10 particles with the Gaussian core exp(−4r²) in a periodic 3D cell

10 identical classical particles lie in a periodic cell of volume 10, which is a right prism over a 60° rhombus, with c/a = √(8/3). They and their images interact by v(r) = exp(−4r²). Enclose e₀, the least value of the energy per particle e.

Bounds are rounded outwards (lower ones down, upper ones up). Gaps come from the printed bounds.

The edges are 1.919, 1.919, 3.134, and the wave exp(2πik·x) with indices (n₁ n₂ n₃) has k² = q/88.417, where q = 32n₁² + 32n₂² + 9n₃² − 32n₁n₂. Take Ewald's split v = s + w with s = v and w = 0, as this Gaussian is narrow, and let a hat denote the Fourier transform. Then e = b + ½ Σ s(r) + ½ Σ m ŵ(k). The first sum is over a particle's partners and images, averaged over particles, and the second over k ≠ 0, with m = |Σ exp(2πik·x)|²/100. The constant is b = [ŵ(0) − w(0)]/2 = 0. Both sums are nonnegative, so e₀ ≥ 0.

A Bravais lattice fits if its reciprocal basis has integer indices with determinant ±10. The best found are:
basis | q | first three r (partners) | ½ Σ s | e, at most
(1 −1 0) (2 1 −1) (1 0 3) | 96, 105, 113 | 0.997 (2), 1.045 (2), 1.194 (4) | 0.04433 | 0.0444
(1 0 2) (1 0 −3) (0 2 0) | 68, 113, 128 | 0.96 (2), 0.991 (2), 1.08 (2) | 0.0586 | 0.0586
(1 0 2) (1 2 0) (1 −1 −2) | 68, 96, 132 | 0.914 (2), 1.063 (4), 1.152 (2) | 0.06311 | 0.0632
(1 0 2) (1 2 −1) (1 0 −3) | 68, 105, 113 | 0.934 (2), 0.96 (2), 1.194 (4) | 0.0640 | 0.0640
None of 304 numerical descents beats the first.

Following Delsarte and Yudin, move a function g(x) = Σ g_k cos(2πk·x)/10 from the first sum to the second. Both stay nonnegative if g lies below s summed over images and g_k ≥ −ŵ(k), and the bound rises by [g₀ − g(0)]/2. Linear programs find g, and Taylor bounds on boxes prove the inequality. Gaps are relative to the 0.0444 between b and the upper bound. The relaxed (dual) optimum can give an unused wave an impossible m ≤ −0.002, and the first with k² < 5.5 is named.
q up to | waves | lower bound | gap | violated | seconds
32 | 8 | 0.0111 | 75% | m(0 0 2) = −0.38 | 0.3
41 | 22 | 0.0347 | 22% | m(1 1 2) = −0.071 | 0.3
105 | 54 | 0.0370 | 17% | m(2 2 2) = −0.25 | 0.3
209 | 146 | 0.0382 | 14% | m(3 2 0) = −0.013 | 0.3
324 | 312 | 0.0387 | 13% | m(4 3 1) = −0.053 | 0.6
432 | 462 | no gain | – | m(4 3 2) = −0.039 | 0.3
So 0.0387 ≤ e₀ ≤ 0.0444.

Some waves of the best certificate, with m averaged over those related by symmetry (uncertified; 0 means zero within the solvers' tolerance):
indices | number | q | k | g_k | m, relaxed | m, trial
(0 0 1) | 2 | 9 | 0.319 | 0.223 | 0 | 0
(1 1 0) | 6 | 32 | 0.602 | 0.0861 | 0 | 0
(0 0 2) | 2 | 36 | 0.638 | 0.0735 | 0 | 0
(1 1 1) | 12 | 41 | 0.681 | 0.0569 | 0 | 0
(1 1 2) | 12 | 68 | 0.877 | 0.0133 | 0 | 0
(0 0 3) | 2 | 81 | 0.957 | 0.00506 | 0 | 0
(2 1 0) | 6 | 96 | 1.042 | 0 | 0.31 | 0.33
(2 1 1) | 12 | 105 | 1.090 | 0 | 0.13 | 0.33
(1 1 3) | 12 | 113 | 1.131 | 0 | 0.38 | 0.33
(2 2 0) | 6 | 128 | 1.203 | 0 | 0.29 | 0
(2 1 2) | 12 | 132 | 1.222 | 0 | 0.28 | 0
(2 2 1) | 12 | 137 | 1.245 | 0 | 0.015 | 0
(0 0 4) | 2 | 144 | 1.276 | 0 | 0.056 | 0
(2 2 4) | 12 | 272 | 1.754 | 0.00059 | 0 | 0.33
Over all waves, and from unrounded values, the trial's ½ Σ (ŵ + g_k) m is 39% of the gap, with 21% from (2 2 4), and its pairs' s − g is the rest.

The infinite fcc crystal has e = 0.0390. That lies within the enclosure, so no frustration is proved.